Choosing operators to bound an observable: 5 electrons in 4 orbitals of H₃C···Cl···OCHO with Cl 2.47 Å from C2 and 1.91 Å from O6

The reacting complex H₃C···Cl···OCHO, with Cl 2.47 Å from C2 and 1.91 Å from O6, in a straight line. We keep 5 electrons in 4 localized ROHF/6-31G orbitals of the doublet, and freeze the other 44. Filled in the mean field: 1 = σ(Cl–O6), 2 = p(Cl). Half filled: 3 = sp(C2). Empty: 4 = σ*(Cl–O6).

Let a_p and b_p remove an up and a down electron from orbital p, and E_pq = a_p†a_q + b_p†b_q. Then H = Σ h_pq E_pq + ½ Σ (pq|rs) (E_pq E_rs − δ_qr E_ps) is defined by these rounded integrals, with h_pq = h_qp and (pq|rs) = (qp|rs) = (rs|pq). Any others are set to zero. That can drop small repulsion integrals, apart from their mean field, which we add to h. With that and the rounding, this H is only a model of the active space. Energies are in millihartree.
h11 = −2171, h22 = −1999, h33 = −1315, h44 = −1722, h13 = 12, h14 = −151, h23 = −5, h34 = 211
(11|11) = 566, (11|22) = 364, (11|33) = 211, (11|44) = 481, (22|22) = 541, (22|33) = 244, (22|44) = 396, (33|33) = 509, (33|44) = 273, (44|44) = 465
(12|12) = 14, (13|13) = 29, (14|14) = 155, (23|23) = 4, (24|24) = 19, (34|34) = 65
(11|13) = 62, (11|14) = −77, (11|23) = 2, (11|34) = −97, (22|13) = −18, (22|14) = 104, (22|23) = 3, (22|34) = −39, (33|13) = −43, (33|14) = 21, (33|23) = −2, (33|34) = 100, (44|13) = 27, (44|14) = −18, (44|23) = 2, (44|34) = −60
(12|23) = −4, (12|24) = 16, (13|14) = −56, (13|34) = −30, (14|34) = 28, (23|24) = −5

E₀ is the lowest energy of this finite-basis H for 5 electrons with total spin 1/2. ⟨H⟩ is linear in the moments γ_pq = ⟨E_pq⟩ and Γ(pq|rs) = ⟨E_pq E_rs⟩ − δ_qr γ_ps, the spin-free one- and two-electron reduced density matrices (RDMs). As H is real, we can take the state to be real, with γ_pq = γ_qp and Γ(pq|rs) = Γ(rs|pq) = Γ(qp|sr). Minimizing ⟨H⟩ over all values of the moments that meet a chosen set of necessary conditions is a semidefinite program, and gives a lower bound (the variational 2-RDM method, or bootstrap).

Our operators are the excitations E_pq, the triplet excitations M_pq = √6 b_p†a_q, the singlet pairs S_pq = b_q a_p + b_p a_q, the triplet pairs T_pq = √6 a_q a_p, the hole pairs S† and T†, and c_p = √2 a_p and c†. The square roots only clear fractions. Averaging a state over all directions of its spin leaves γ and Γ unchanged, so we always do so, for trial states too. Then γ and Γ determine the averages of our operators' products. Normal ordering gives
⟨E_pq†E_rs⟩ = δ_pr γ_qs + Γ(qp|rs)
⟨M_pq†M_rs⟩ = 3δ_pr γ_qs − Γ(qp|rs) − 2Γ(qs|rp)
⟨S_pq†S_rs⟩ = Γ(pr|qs) + Γ(ps|qr)
⟨T_pq†T_rs⟩ = Γ(pr|qs) − Γ(ps|qr)
For holes, add 2δ_pq w_rs + 2δ_rs w_pq − δ_ps w_rq − δ_rq w_ps to each Γ(pq|rs), where w = δ − γ.

The N-representability conditions that we impose are:
- Sum rules, two for the number of electrons and one for the total spin: Σ γ_pp = 5, Σ_r Γ(pq|rr) = 4γ_pq and Σ Γ(pq|qp) = −4.
- Box bounds: 0 ≤ γ_pp ≤ 2, 0 ≤ Γ(pp|qq) ≤ 4, and any other γ is within ±1 and Γ within ±2.
- ⟨A†A⟩ ≥ 0 for each single operator A above.
- The square O†O has ⟨O†O⟩ ≥ 0 for every real combination O of the operators in a chosen basis, so that their moment matrix ⟨A†B⟩ is positive semidefinite. It has a block for each type of operator, and the constant 1 counts as type E. Complete blocks give the P (S, T), Q (S†, T†) and G (E, M) conditions.

This H is small enough to diagonalize, so we do that first. To make a trial state, we take the main kets of the exact lowest state, and optimize and round their amplitudes. This trial state, which we don't normalize, gives an upper bound. In its kets, pq creates the singlet pair a_p†b_q† + a_q†b_p†, pp creates a_p†b_p†, and a lone p creates a_p†.
ψ = 200|11 22 3⟩ − 33|22 44 3⟩ − 17|22 34 1⟩ − 14|22 33 4⟩ + 9|22 33 1⟩ + 7|22 44 1⟩ − 5|11 44 3⟩ − 5|14 22 3⟩
Its energy is U ≈ −6277.865, and its correlation energy, counted from its first ket, is 35. The orbitals hold 1.92, 2.00, 1.01 and 0.07 electrons. By the gap we mean U minus the lower bound, and by a gain or loss a rise or fall of the lower bound. We also solve with complete blocks beforehand, and use that bound and E₀ to judge our progress and decide when to stop.

We want to bound X = 0.5Γ(44|44) in the lowest state with this number and spin. It is the probability that orbital 4 holds two electrons, and is 0.028 in ψ. That lowest state has ⟨H⟩ ≤ U, so we add that to the conditions, and find the least and the greatest X that they allow. We start from 41 operators, add 4 by a greedy search for the energy's bound, and drop 19 that add little to it. That gives this basis:
Block E: 1, E11, E14, E33, E41
Block M: M11, M13, M14, M22, M33, M41, M44
Block S: all but S12, S13, S23 and S24
Block S†: all but S12† and S24†

We first find the interval that complete blocks allow, so that we can stop if ours gets nearly as narrow. At each step we look for single operators or groups of up to three that would rule out the solution at either end, and shortlist them by cheap estimates that use ψ. We try each candidate by solving for both ends again, and keep the one that narrows the interval most per operator. Those that we show or work through are picked afterwards: the winner, the best for each end and for the energy, and a sample that favours the better ones. We give each with the lowest eigenvalue that its block would have at each end's solution, and with what it would gain for the energy's own lower bound. The ends are rounded outwards, and their rises and falls follow from the rounded ends. Choices are made before rounding, and ties or very near ties are broken arbitrarily. Gains, losses and computed bounds follow from the rounded gaps, so a very small gain or loss shows as zero. Moments, matrix entries, weights and other diagnostics are each rounded from unrounded values, so they can disagree in the last digits, or show as zero when small. Numbers are computed in floating point unless they are called proved. Proved bounds are also rounded outwards, and the proof rounds U up. By the minimizer we mean the optimal moments, taken near their analytic centre if they aren't unique.

Step 1. Now 0.000 ≤ X ≤ 0.159, and the gap is 27.56. We try 21 candidates, and show 9.
The solution with the greatest X has Γ(23|42) = 2 (0.02 in ψ; coefficient −10 in ⟨H⟩, counting every term with this moment), γ22 = 1.82, γ33 = 1.04, Γ(22|22) = 1.65, Γ(22|34) = −0.03, Γ(33|44) = 0.38 and Γ(34|43) = −0.12. For O = M22 + 0.8 M43,
⟨O†O⟩ = [3γ22 − 3Γ(22|22)] + 0.64[3γ33 − 2Γ(33|44) − Γ(34|43)] − 1.6[Γ(22|34) + 2Γ(23|42)] = 0.51 + 1.59 − 6.35 = −4.25, against 1.9 in ψ.
add | eigenvalue at the least X | at the greatest | rise of the least X | fall of the greatest | gain for the energy
E13 | −0.024 | −0.072 | 0.000 | 0.002 | 0.46
E24 | −0.000004 | −0.00056 | 0.000 | 0.000 | 0.00
E31 | −0.0067 | −0.033 | 0.000 | 0.005 | 0.52
E43 | −0.026 | −0.0017 | 0.000 | 0.000 | 0.19
M31 | −0.0020 | −0.0021 | 0.000 | 0.000 | 0.15
M34 | −4.0 | −3.6 | 0.007 | 0.072 | 20.32
M43 | −2.9 | −2.8 | 0.009 | 0.073 | 20.16
S23 | 0 | −0.0081 | 0.000 | 0.000 | 0.00
S12† | −0.10 | −0.16 | 0.000 | 0.002 | 0.36
We keep M43, which moves an electron from sp(C2) to σ*(Cl–O6) and flips its spin.

Step 2. Now 0.0093 ≤ X ≤ 0.0851, and the gap is 7.40. We try 22 candidates, and show 8.
The solution with the least X has Γ(23|42) = 0.21 (0.02 in ψ; coefficient −10 in ⟨H⟩). For A = S23† and B = S24†,
⟨A†A⟩ = 2 − γ22 − γ33 + Γ(22|33) + Γ(23|32) = 0.00
⟨A†B⟩ = −γ34 + Γ(22|34) + Γ(23|42) = 0.19, ⟨B†B⟩ = 2 − γ22 − γ44 + Γ(22|44) + Γ(24|42) = 0
So O = A − B has ⟨O†O⟩ = −0.38, against 0.001 in ψ.
add | at the least | at the greatest | rise | fall | energy
E31 | −0.0027 | −0.0090 | 0.0004 | 0.0031 | 0.49
E32 | 0 | −0.000041 | 0.0000 | 0.0000 | 0.00
E34 | −0.028 | −0.024 | 0.0018 | 0.0017 | 1.16
E44 | −0.00019 | −0.0020 | 0.0000 | 0.0011 | 0.14
M31 | −0.011 | −0.014 | 0.0002 | 0.0006 | 0.23
M34 | −0.36 | −0.42 | 0.0013 | 0.0039 | 1.26
S13 | −0.043 | −0.10 | 0.0013 | 0.0082 | 0.80
S24† | −0.19 | −0.27 | 0.0009 | 0.0033 | 1.19
We keep S13, which takes a singlet pair from σ(Cl–O6) and sp(C2).

Step 3. Now 0.0106 ≤ X ≤ 0.0769, and the gap is 6.60. We try 20 candidates, and show 8.
The solution with the greatest X has Γ(23|42) = 0.34 (0.02 in ψ; coefficient −10 in ⟨H⟩), γ22 = 1.93, γ44 = 0.19, Γ(22|22) = 1.87, Γ(22|34) = 0.04, Γ(33|44) = 0.22 and Γ(34|43) = −0.06. For O = M22 + M34,
⟨O†O⟩ = [3γ22 − 3Γ(22|22)] + [3γ44 − 2Γ(33|44) − Γ(34|43)] − 2[Γ(22|34) + 2Γ(23|42)] = 0.18 + 0.19 − 1.44 = −1.07, against 0.09 in ψ.
add | at the least | at the greatest | rise | fall | energy
E23, E24 | −0.18 | −0.26 | 0.0018 | 0.0064 | 1.45
E31 | −0.0039 | −0.015 | 0.0006 | 0.0053 | 0.86
E43 | −0.00024 | −0.0029 | 0.0000 | 0.0007 | 0.00
M23 | −0.000035 | −0.0028 | 0.0000 | 0.0000 | 0.00
M31 | −0.012 | −0.051 | 0.0003 | 0.0016 | 0.30
M34 | −0.41 | −0.66 | 0.0026 | 0.0107 | 2.33
S12† | −0.0030 | −0.068 | 0.0000 | 0.0008 | 0.06
S24† | −0.22 | −0.39 | 0.0019 | 0.0077 | 1.64
We keep M34, which moves an electron from σ*(Cl–O6) to sp(C2) and flips its spin.

Step 4. Now 0.0132 ≤ X ≤ 0.0662, and the gap is 4.27. We try 22 candidates, and show 6.
The solution with the least X has γ44 = 0.045 (0.071 in ψ). For A = E24, B = E33 and C = 1,
⟨A†A⟩ = γ44 + Γ(24|42) = 0
⟨A†B⟩ = Γ(24|33) = 0.00076, ⟨B†B⟩ = γ33 + Γ(33|33) = 1.0197
⟨A†C⟩ = γ24 = 0.00000, ⟨B†C⟩ = γ33 = 1.0060, ⟨C†C⟩ = 1
So O = A − 0.1B + 0.1C has ⟨O†O⟩ = −0.000075, against 0.0013 in ψ.
add | at the least | at the greatest | rise | fall | energy
E24 | −0.00035 | 0 | 0.0000 | 0.0000 | 0.00
E31 | −0.0074 | −0.0091 | 0.0017 | 0.0040 | 0.84
E34 | −0.0072 | −0.017 | 0.0015 | 0.0042 | 0.79
E43 | −0.00052 | −0.00034 | 0.0002 | 0.0001 | 0.07
T12†, T23†, T24† | −0.018 | −0.021 | 0.0012 | 0.0002 | 0.29
T14†, T34† | 0.026 | −0.019 | 0.0000 | 0.0003 | 0.00
We keep E31, which moves an electron from σ(Cl–O6) to sp(C2).

Step 5. Now 0.0149 ≤ X ≤ 0.0622, and the gap is 3.43. We try 22 candidates, and show 7.
The solution with the greatest X has Γ(12|23) = 0.13 (0.06 in ψ; coefficient −8 in ⟨H⟩) and Γ(11|22) = 3.72 (3.85 in ψ). For A = S12† and B = S23†,
⟨A†A⟩ = 2 − γ11 − γ22 + Γ(11|22) + Γ(12|21) = 0.00
⟨A†B⟩ = −γ13 + Γ(12|23) + Γ(13|22) = 0.060, ⟨B†B⟩ = 2 − γ22 − γ33 + Γ(22|33) + Γ(23|32) = 0
So O = A − B has ⟨O†O⟩ = −0.12, against 0.001 in ψ.
add | at the least | at the greatest | rise | fall | energy
E21 | −0.000050 | −0.000007 | 0.0000 | 0.0000 | 0.00
E24 | −0.000078 | 0 | 0.0000 | 0.0000 | 0.00
E43 | −0.00065 | −0.00038 | 0.0002 | 0.0001 | 0.08
M21 | −0.000003 | −0.000003 | 0.0000 | 0.0000 | 0.00
M31 | −0.016 | −0.00060 | 0.0016 | 0.0000 | 0.21
S12† | −0.0017 | −0.058 | 0.0000 | 0.0021 | 0.14
T13†, T14† | 0.015 | −0.053 | 0.0000 | 0.0006 | 0.00
We keep S12†, which puts a singlet pair into σ(Cl–O6) and p(Cl).

Step 6. Now 0.0149 ≤ X ≤ 0.0601, and the gap is 3.29. We try 25 candidates, and show 11.
The solution with the least X has γ44 = 0.046 (0.071 in ψ). For A = M22, B = M24 and C = M44,
⟨A†A⟩ = 3γ22 − 3Γ(22|22) = 0.000166
⟨A†B⟩ = 3γ24 − 3Γ(22|24) = 0.00072, ⟨B†B⟩ = 3γ44 − 2Γ(22|44) − Γ(24|42) = 0.00255
⟨A†C⟩ = −Γ(22|44) − 2Γ(24|42) = 0.0012, ⟨B†C⟩ = −3Γ(24|44) = 0.0007, ⟨C†C⟩ = 3γ44 − 3Γ(44|44) = 0.05
So O = A − 0.3B − 0.02C has ⟨O†O⟩ = −0.000056, against 0.00034 in ψ.
add | at the least | at the greatest | rise | fall | energy
E13, E43 | −0.0038 | −0.0082 | 0.0005 | 0.0006 | 0.15
E13, E43, E44 | −0.0038 | −0.013 | 0.0006 | 0.0010 | 0.19
E22, E34 | −0.0021 | −0.0069 | 0.0003 | 0.0010 | 0.00
E43 | −0.00064 | −0.00070 | 0.0002 | 0.0003 | 0.08
M21 | −0.000007 | −0.000001 | 0.0000 | 0.0000 | 0.00
M21, M23, M24 | −0.0056 | −0.025 | 0.0001 | 0.0003 | 0.00
M24 | −0.00019 | −0.00015 | 0.0000 | 0.0000 | 0.00
M31 | −0.016 | −0.014 | 0.0021 | 0.0004 | 0.62
M32 | 0 | −0.00013 | 0.0000 | 0.0000 | 0.00
S24 | −0.000004 | −0.000031 | 0.0000 | 0.0000 | 0.00
S24† | −0.0031 | −0.034 | 0.0003 | 0.0012 | 0.10
We keep M31, which moves an electron from σ(Cl–O6) to sp(C2) and flips its spin.

Step 7. Now 0.0170 ≤ X ≤ 0.0597, and the gap is 2.673. We try 21 candidates, and show 9.
The solution with the least X has γ44 = 0.053 (0.071 in ψ). For A = E24, B = E33 and C = 1,
⟨A†A⟩ = γ44 + Γ(24|42) = 0
⟨A†B⟩ = Γ(24|33) = 0.00085, ⟨B†B⟩ = γ33 + Γ(33|33) = 1.017
⟨A†C⟩ = γ24 = 0, ⟨B†C⟩ = γ33 = 1.0049, ⟨C†C⟩ = 1
So O = A − 0.1B + 0.1C has ⟨O†O⟩ = −0.00010, against 0.0013 in ψ.
add | at the least | at the greatest | rise | fall | energy
E13 | −0.0016 | −0.000077 | 0.0005 | 0.0000 | 0.113
E13, E34, E44 | −0.0071 | −0.015 | 0.0024 | 0.0049 | 1.030
E13, E44 | −0.0039 | −0.0060 | 0.0012 | 0.0006 | 0.227
E22, E34, E44 | −0.0064 | −0.016 | 0.0013 | 0.0040 | 0.849
E24 | −0.00059 | −0.00062 | 0.0000 | 0.0000 | 0.000
E34, E44 | −0.0050 | −0.015 | 0.0013 | 0.0040 | 0.849
M32 | −0.000017 | −0.00055 | 0.0000 | 0.0000 | 0.000
M42 | −0.000005 | −0.000063 | 0.0000 | 0.0000 | 0.000
T14†, T34† | 0.019 | −0.012 | 0.0000 | 0.0002 | 0.000
We keep E34 and E44.

Step 8. Now 0.0183 ≤ X ≤ 0.0557, and the gap is 1.824. We try 20 candidates, and show 8.
The solution with the least X has γ11 = 1.944 (1.925 in ψ) and Γ(14|22) = 0.033 (0.050 in ψ; coefficient 208 in ⟨H⟩). For A = T12† and B = T24†,
⟨A†A⟩ = 6 − 3γ11 − 3γ22 + Γ(11|22) − Γ(12|21) = 0.0008
⟨A†B⟩ = 3γ14 + Γ(12|24) − Γ(14|22) = 0.0059, ⟨B†B⟩ = 6 − 3γ22 − 3γ44 + Γ(22|44) − Γ(24|42) = 0.005
So O = A − 0.7B has ⟨O†O⟩ = −0.0050, against 0 in ψ.
add | at the least | at the greatest | rise | fall | energy
E13 | −0.0028 | −0.0015 | 0.0011 | 0.0009 | 0.181
E24 | −0.0011 | −0.00022 | 0.0000 | 0.0000 | 0.000
E32 | −0.000001 | −0.000004 | 0.0000 | 0.0000 | 0.000
M42 | 0 | −0.000002 | 0.0000 | 0.0000 | 0.000
S24† | −0.0026 | −0.024 | 0.0004 | 0.0023 | 0.204
T12†, T23† | −0.0018 | −0.0011 | 0.0000 | 0.0000 | 0.017
T12†, T23†, T24† | −0.0033 | −0.024 | 0.0003 | 0.0006 | 0.071
T12†, T24† | −0.0032 | −0.0021 | 0.0002 | 0.0000 | 0.031
We keep S24†, which puts a singlet pair into p(Cl) and σ*(Cl–O6).

Step 9. Now 0.0187 ≤ X ≤ 0.0534, and the gap is 1.620. We try 19 candidates, and show 8.
The solution with the least X has γ44 = 0.057 (0.071 in ψ) and Γ(24|43) = −0.012 (0.000 in ψ; coefficient 0 in ⟨H⟩). For A = E24, B = E34 and C = E31,
⟨A†A⟩ = γ44 + Γ(24|42) = 0.001
⟨A†B⟩ = Γ(24|43) = −0.012, ⟨B†B⟩ = γ44 + Γ(34|43) = 0.039
⟨A†C⟩ = Γ(13|24) = 0.010, ⟨B†C⟩ = γ14 + Γ(13|34) = 0.17, ⟨C†C⟩ = γ11 + Γ(13|31) = 0.98
So O = A + 0.8B − 0.1C has ⟨O†O⟩ = −0.013, against 0.017 in ψ.
add | at the least | at the greatest | rise | fall | energy
E13 | −0.0026 | −0.0029 | 0.0010 | 0.0010 | 0.156
E24 | −0.011 | −0.0025 | 0.0000 | 0.0000 | 0.000
E43 | −0.0013 | −0.00084 | 0.0004 | 0.0003 | 0.071
M21 | −0.00011 | −0.00017 | 0.0000 | 0.0000 | 0.000
M23 | −0.019 | −0.022 | 0.0000 | 0.0000 | 0.000
M32 | −0.00019 | −0.00040 | 0.0000 | 0.0000 | 0.000
T12†, T23† | −0.00053 | −0.0024 | 0.0000 | 0.0000 | 0.008
T23†, T24† | −0.0014 | −0.00085 | 0.0001 | 0.0000 | 0.002
We keep E13, which moves an electron from sp(C2) to σ(Cl–O6).

We have added 10 operators. We stop here, because little is left to gain in this way. A greedy search for the energy's bound, in which we allow larger groups, would have added E13, E22, E34, E43, M31, M34, M43, S13, S12† and S24† instead.
basis | least X | greatest X | energy's gap
chosen for X | 0.019 | 0.053 | 1.464
chosen for the energy | 0.019 | 0.053 | 1.447
complete | 0.020 | 0.051 | 1.253

For a proof, we bound H + fX from below with our basis, where 1/|f| is about the multiplier of the energy condition at each end. The certificates, rounded to rational numbers and verified in exact arithmetic, prove that in every state with this number and spin:
⟨H⟩ + 210X ≥ −6273.73, so ⟨H⟩ ≤ −6277.86 gives X ≥ 0.019.
⟨H⟩ − 160X ≥ −6286.24, so ⟨H⟩ ≤ −6277.86 gives X ≤ 0.053.
So we have proved 0.019 ≤ X ≤ 0.053 in the lowest state of this H with this number and spin. The exact state from our earlier diagonalization has X ≈ 0.028.